Matching powers in a factorization for a three-term power-law potential in three dimensions

(a) A particle in three dimensions has H = −∇² + V with V = 9r²/4 + 9r − 12/r (ħ²/2m = 1). E₀ is its lowest energy with angular momentum ℓ = 1. Choose the factorization so as to cancel as much of V as possible. Does it give E₀ exactly?
(b) As in (a), with V = 9r² + 18r − 12/r.

Bounds are rounded outwards (lower ones down, upper ones up). Percentages come from the rounded numbers as printed.

(a) Writing ψ = rYf(r), with Y a spherical harmonic, makes f a radial function in 5 dimensions, with ∇²f = f″ + 4f′/r and weight r⁴.

For real W(r), integrating ‖f′ + Wf‖² by parts gives H = A†A + U, with A = d/dr + W and U = V + div W − W², where div W = W′ + 4W/r (it is enough to treat f that vanish near r = 0). As A†A ≥ 0, E₀ ≥ inf U, and a number lies under U if the difference can be written with no negative term. Take W = ar + b, and cancel the coefficients in U of
  r²: 9/4 − a² = 0, take a = 3/2
  r: 9 − 2ab = 9 − 3b = 0, so b = 3

With W = 3r/2 + 3,
  div W = 15/2 + 12/r and W² = 9r²/4 + 9r + 9
  U = −3/2
is constant. A annihilates χ = exp(−∫W), and χ = e^(−3r²/4 − 3r) has finite energy. So E₀ = −3/2 exactly.

For comparison: the state f = e^(−ar) has ⟨rⁿ⁺¹⟩/⟨rⁿ⟩ = (n + 5)/(2a), and kinetic energy a². So ⟨H⟩ = a² + 135/(8a²) + 45/(2a) − 6a, which has a minimum near a = 3.98, and a = 4 gives E₀ ≤ 16 + 135/128 + 45/8 − 24 = −169/128 < −1.32. That is too high by 1.2% of the kinetic energy (15.5).

(b) Take W = ar + b, and cancel the coefficients in U of
  r²: 9 − a² = 0, take a = 3
  r: 18 − 2ab = 18 − 6b = 0, so b = 3

With W = 3r + 3,
  div W = 15 + 12/r and W² = 9r² + 18r + 9
  U = 6
is constant. A annihilates χ = exp(−∫W), and χ = e^(−3r²/2 − 3r) has finite energy. So E₀ = 6 exactly.

For comparison: take f = (1 + 5r)φ with φ = e^(−6r), so that f′/φ = −30r − 1. Averaging over the normalized φ², ⟨rⁿ⁺¹⟩/⟨rⁿ⟩ = (n + 5)/12, so ⟨1/r⟩ = 3, ⟨r⟩ = 5/12, ⟨r²⟩ = 5/24, ⟨r³⟩ = 35/288 and ⟨r⁴⟩ = 35/432. Then
  norm = ⟨25r² + 10r + 1⟩ = 125/24 + 25/6 + 1 = 83/8
  kinetic = ⟨900r² + 60r + 1⟩ = 375/2 + 25 + 1 = 427/2
  potential = ⟨225r⁴ + 540r³ + 189r² − 282r − 120 − 12/r⟩ = 875/48 + 525/8 + 315/8 − 235/2 − 120 − 36 = −7213/48
and E₀ ≤ (427/2 − 7213/48)/(83/8) = 3035/498 < 6.095. That is too high by 0.45% of the kinetic energy (21.2).